Pairing of 30 active spin-½ fermions in an evenly spaced ladder of 6-fold levels: quasi-spin bounds

The model keeps six levels at ε = 0, 1, 2, 3, 4, 5 (in model units), with room for Ω = 3, 3, 3, 3, 3, 3 time-reversed pairs. All 30 spin-½ fermions are paired (seniority 0). With p_j pairs in level j, and S₊ = Σ S_j₊ creating a pair in any state,
H = 2 p₂ + 4 p₃ + 6 p₄ + 8 p₅ + 10 p₆ − G S₊S₋, G = 0.8.
Bound the lowest energy E in this sector.

Bounds are rounded outwards (lower ones down, upper ones up), and the terms that go into them to the safe side. Gaps come from the printed numbers, unless stated otherwise.

The levels are quasi-spins 3/2, 3/2, 3/2, 3/2, 3/2, 3/2, with S_j₊S_j₋ = p_j(Ω_j − p_j + 1). The Fermi sea p = (3, 3, 3, 3, 3, 0) gives E ≤ 60 − 0.8·(3·1 + 3·1 + 3·1 + 3·1 + 3·1) = 48. The total quasi-spin is ≤ 9, so its Casimir gives S₊S₋ ≤ 15·4 = 60 and E ≥ 60 − 0.8·60 = 12. The state φ that attains 60 fills each level to 5/6, and has energy (5/6)·90 − 48 ≤ 27.00.

Cauchy–Schwarz. Here the hole ordering S₊S₋ = S₋S₊ + 12 does better. With weights w = 0.119, 0.132, 0.148, 0.169, 0.197, 0.235 of sum 1, S₋S₊ ≤ Σ S_j₋S_j₊/w_j, so H ≥ Σ f_j(p_j) − 9.6 with convex f_j:
f₁ = −(0.8/0.119)(p + 1)(3 − p), increments −6.72, 6.72, 20.17
f₂ = 2 p − (0.8/0.132)(p + 1)(3 − p), increments −4.06, 8.06, 20.18
f₃ = 4 p − (0.8/0.148)(p + 1)(3 − p), increments −1.41, 9.41, 20.22
f₄ = 6 p − (0.8/0.169)(p + 1)(3 − p), increments 1.27, 10.73, 20.20
f₅ = 8 p − (0.8/0.197)(p + 1)(3 − p), increments 3.94, 12.06, 20.18
f₆ = 10 p − (0.8/0.235)(p + 1)(3 − p), increments 6.60, 13.40, 20.21
The 15 smallest increments end at 20.18 (next: 20.20) and give p = (3, 3, 2, 2, 3, 2), so E ≥ 0 + 6 − 8.217 − 2.202 + 24 + 9.787 − 9.6 ≥ 19.76.

Schur complement. The state φ draws 15 of 18 places without replacement, so its energy variance is (15·3/17)·[660/18 − (90/18)²] ≤ 30.883. Orthogonal to φ the quasi-spin is ≤ 8, so S₊S₋ ≤ 14·3 and H ≥ 60 − 0.8·42 = 26.4. The lower root of (27 − E)(26.4 − E) = 30.883 gives E ≥ 21.13.

Two-level pieces. Write H as a sum of five pieces, each with one step of the spectrum and a share of G, so that E is at least the sum of their minima. With q pairs above level k, a piece is tridiagonal in q, for two quasi-spins that Perron–Frobenius makes maximal.
k | piece | quasi-spins | q | lowest ≥
1 | 2 q − 0.072 S₊S₋ | 3/2, 15/2 | 12 to 15 | 20.103
2 | 2 q − 0.144 S₊S₋ | 3, 6 | 9 to 12 | 10.644
3 | 2 q − 0.184 S₊S₋ | 9/2, 9/2 | 6 to 9 | 3.199
4 | 2 q − 0.208 S₊S₋ | 6, 3 | 3 to 6 | −3.174
5 | 2 q − 0.192 S₊S₋ | 15/2, 3/2 | 0 to 3 | −7.080
Piece 1 has diagonal (20.328, 22.904, 25.768, 28.92) and off-diagonal −0.072·(√117, √112, √45). Shifted by −20.103, its pivots are 0.225, 0.105, 0.152, 7.3 > 0.
Piece 2 has diagonal (11.952, 14.24, 17.104, 20.544) and off-diagonal −0.144·(√180, √220, 12). Shifted by −10.644, its pivots are 1.31, 0.742, 0.315, 0.43 > 0.
Piece 3 has diagonal (5.928, 7.192, 9.192, 11.928) and off-diagonal −0.184·(√189, 16, √189). Shifted by −3.199, its pivots are 2.73, 1.65, 0.735, 0.019 > 0.
Summing all five, E ≥ 23.69.

Barta. No off-diagonal element of H is positive, so E is at least the least local energy Hψ/ψ of any ψ > 0. With the amplitude Π x_j^p_j on each placement of the 15 pairs, Hψ/ψ = Σ 2ε_j p_j − G[15 + (Σ p_j/x_j)(Σ (Ω_j − p_j) x_j)]. For x = 1, 0.901, 0.802, 0.703, 0.604, 0.505, the five lowest of the 56 fillings p and the highest are
(3, 3, 3, 3, 3, 0): 60 − 0.8·(15 + 19.3046·1.515) ≥ 24.602
(3, 3, 3, 3, 0, 3): 66 − 0.8·(15 + 20.2784·1.812) ≥ 24.604
(3, 3, 3, 0, 3, 3): 72 − 0.8·(15 + 20.9778·2.109) ≥ 24.606
(3, 3, 0, 3, 3, 3): 78 − 0.8·(15 + 21.50455·2.406) ≥ 24.608
(3, 0, 3, 3, 3, 3): 84 − 0.8·(15 + 21.9156·2.703) ≥ 24.609
(1, 3, 3, 3, 3, 2): 80 − 0.8·(15 + 21.265·2.505) ≥ 25.384
So E ≥ 24.602.

The projected BCS state (S₁₊ + 0.9 S₂₊ + 0.79 S₃₊ + 0.69 S₄₊ + 0.59 S₅₊ + 0.5 S₆₊)¹⁵|0⟩/15! has a squared norm of about 0.0700, the t¹⁵ coefficient of (1 + t)³ (1 + 0.81 t)³ (1 + 0.6241 t)³ (1 + 0.4761 t)³ (1 + 0.3481 t)³ (1 + 0.25 t)³. It has ⟨p⟩ ≈ 2.74, 2.69, 2.60, 2.49, 2.34, 2.13 and, from unrounded values, Σ 2ε_j⟨p_j⟩ ≤ 70.78735 and ⟨S₊S₋⟩ ≥ 57.37753, so E ≤ 70.78735 − 0.8·57.37753 ≤ 24.8854. Barta's least and greatest local energies Hψ/ψ for a converged ψ > 0 (56 components, 20 ms) give 24.8841 ≤ E ≤ 24.8842, with ⟨p⟩ ≈ 2.74, 2.68, 2.60, 2.49, 2.34, 2.14. That upper bound is a gain of 23.1158 on the sea, of which this projected state misses 0.0052%.

The column G = 0.8 gives the gap from each lower bound above to 24.8842, as a share of that gain. The other two use their own gains, and retuned, unrounded bounds.
method | G = 0.2 | G = 0.8 | G = 3.2 | time
Casimir | 631% | 56% | 11% | <1 ms
Cauchy–Schwarz | 50% | 22% | 15% | 40 ms
Schur | 523% | 16% | 0.14% | <1 ms
two-level pieces | 108% | 5.2% | 0.26% | 0.1 s
Barta | 49% | 1.2% | 0.055% | 30 ms